Frustrated array of π junctions on the stacked kagome lattice: moment bootstrap

On the infinite stacked kagome lattice (kagome layers directly above one another), each site has a phase θ and an integer charge n = −i∂/∂θ. A site has 4 in-plane bonds and 2 interlayer bonds. With θ_ij = θ_i − θ_j,
H = ½ Σ n_i² + Σ_in-plane cos θ_ij + ¼ Σ_interlayer cos θ_ij.
Bound the ground-state energy per site, e.

Bounds and proved ranges are rounded outwards (lower ends down, upper ends up). Gaps come from the rounded bounds.

A first lower bound is an uncertainty relation. Let C + iS = −Σ_in-plane exp i(θ − θ_j) − ¼ Σ_interlayer exp i(θ − θ_j) around a site, so that C² + S² ≤ 81/4. For A = n − i(1/3)S, A†A ≥ 0 reads n² ≥ (1/3)C − (1/9)S². A site's energy is at least ½n² − ½C ≥ (1/18)C² − (1/3)C − 9/8, so e ≥ −13/8.

Trial states give the upper bounds −0.526 from a mean-field product with |⟨exp iθ⟩| = 0.82; −0.538 from a product of clusters of 3 sites.

The bootstrap works with the moments of a large periodic lattice's ground state, which stays a ground state when averaged over the space group, complex conjugation, the global phase and (θ, n) → (−θ, −n). Let 1 be a neighbour of site 0 across an in-plane bond and 2 be a neighbour across an interlayer bond, with a prime for another such neighbour, and average over the choices. Products are Weyl-ordered. Then
e = ½⟨n²⟩ + 2⟨cos(θ₀ − θ₁)⟩ + ¼⟨cos(θ₀ − θ₂)⟩.
Minimizing this under constraints that the ground state obeys gives a lower bound. For any operators O, the matrix ⟨O†O′⟩ is positive (positivity), and ⟨[H, O]⟩ = 0 (stationarity). As no O can lower the energy, the matrix G(O, O′) = ½⟨O†[H, O′] + O′†[H, O]⟩ is positive too (stability). For example,
⟨[H, n₀ exp i(θ₀ − θ₁)]⟩ = 1/2 + (3/2)⟨cos(θ₁ − θ₁′)⟩ + ¼⟨cos(θ₁ − θ₂)⟩ − ⟨n₀n₁ cos(θ₀ − θ₁)⟩ + ⟨n₀² cos(θ₀ − θ₁)⟩ − ½⟨cos(2θ₀ − 2θ₁)⟩ − (3/2)⟨cos(2θ₀ − θ₁ − θ₁′)⟩ − ¼⟨cos(2θ₀ − θ₁ − θ₂)⟩ = 0
⟨[H, n₀ exp i(θ₀ − θ₂)]⟩ = 1/8 + 2⟨cos(θ₁ − θ₂)⟩ + (1/8)⟨cos(θ₂ − θ₂′)⟩ − ⟨n₀n₂ cos(θ₀ − θ₂)⟩ + ⟨n₀² cos(θ₀ − θ₂)⟩ − (1/8)⟨cos(2θ₀ − 2θ₂)⟩ − 2⟨cos(2θ₀ − θ₁ − θ₂)⟩ − (1/8)⟨cos(2θ₀ − θ₂ − θ₂′)⟩ = 0
G(n, n) = −2⟨cos(θ₀ − θ₁)⟩ − ¼⟨cos(θ₀ − θ₂)⟩
G(exp(iθ), exp(iθ)) = 1/2
G(n exp(iθ), n exp(iθ)) = 1/8 + (3/2)⟨n²⟩ − 2⟨cos(θ₀ − θ₁)⟩ − ¼⟨cos(θ₀ − θ₂)⟩
G(exp(iθ), n exp(iθ)) = 1/4 + ⟨n²⟩

The first rung is positivity for the operators 1, n₀, and n_j and exp ±iθ_0j for the 6 neighbours j of site 0. Later rungs add stationarity and stability, which grow with the moments in use, and these groups of operators (not counting any that the first rung has):
phases (25 operators): exp iθ within two steps
two-step (66 operators): exp iθ_ik for two-step paths ijk that contain site 0
doubles (12 operators): exp 2iθ_ij on bonds at site 0
kicks (38 operators): exp iθ_i times 1, n_i, n_j or exp iθ_ij on the same bonds
currents (24 operators): n_i exp ±iθ_ij there
Each dual certificate is checked in interval arithmetic. Its residual is controlled by a priori bounds from ⟨n²⟩ ≤ 4.6, which holds because e is at most the energy of n = 0.

Each row keeps the earlier constraints. Where there was a choice, the first column shows the gap that each candidate would leave, and the best was taken. Gaps to −0.538 are relative to the best trial state's gain over the state n = 0, which is 0.538.
gap if added | added | moments | largest matrix | e ≥ | gap | seconds (other candidates excluded)
– | first rung | 20 | 20 | −0.787 | 46% | 0.02
phases 46%, two-step 31%, doubles 43%, kicks 25%, currents 26%, stationarity 46%, stability 46% | kicks | 66 | 38 | −0.673 | 25% | 0.03
phases 24%, two-step 22%, doubles 25%, currents 25%, stationarity 24%, stability 25% | two-step | 218 | 86 | −0.654 | 22% | 0.2
phases 21%, doubles 22%, currents 17%, stationarity 20%, stability 21% | currents | 238 | 110 | −0.630 | 17% | 0.3
phases 17%, doubles 16%, stationarity 16%, stability 16% | doubles | 293 | 122 | −0.623 | 16% | 0.4
phases 16%, stationarity 15%, stability 15% | stability | 752 | 122 | −0.620 | 15% | 2
phases 15%, stationarity 14% | stationarity | 752 | 122 | −0.615 | 14% | 2
– | phases | 927 | 122 | −0.615 | 14% | 2
The last rung has 91 stationarity equations. Its gap is 20% without two-step, 19% without currents, 15% without stability, 15% without stationarity, 15% without doubles and still 14% without phases or without kicks.

Some optimal moments of the first and last rungs follow. They are uncertified, and quantities at an optimum use their unrounded values. Extremizing a moment on the last rung, with the energy held below the best trial state's, proves a range for it. A dash marks a first-rung moment that isn't in e.
moment | first rung | last rung | proved range
⟨n²⟩ | 0.37 | 0.54 | 0.37 to 0.75
⟨cos(θ₀ − θ₁)⟩ | −0.401 | −0.361 | −0.374 to −0.302
⟨cos(θ₀ − θ₂)⟩ | −0.68 | −0.65 | −0.72 to −0.21
⟨n₀n₁⟩ | – | −0.08 | −0.21 to 0.11
⟨cos(2θ₀ − 2θ₁)⟩ | – | −0.13 | −0.20 to 0.18
At the last optimum, G(exp(iθ), n exp(iθ))² ≤ G(exp(iθ), exp(iθ)) G(n exp(iθ), n exp(iθ)) reads 0.792² ≤ 0.500 × 1.82. In all, −0.615 ≤ e ≤ −0.538. Fitted to the last rung's moments, the operator A ≈ n₀ + 0.45i Σ_in-plane sin θ_0j + 0.33i Σ_interlayer sin θ_0j + 0.04i Σ_in-plane sin 2θ_0j + 0.052i Σ_interlayer sin 2θ_0j has ⟨A†A⟩ = 0.0028 before rounding, against 0.54 for its first term alone, so its square is a nearly tight constraint.

With kicks, two-step, currents, doubles and stability added, at other Josephson couplings:
factor | e ≥ | trial state's e | ⟨n²⟩
1/4 | −0.065 | −0.024 | 0.02 to 0.32
1/2 | −0.220 | −0.148 | 0.08 to 0.55
2 | −1.556 | −1.459 | 0.57 to 1.08
4 | −3.62 | −3.50 | 0.98 to 1.52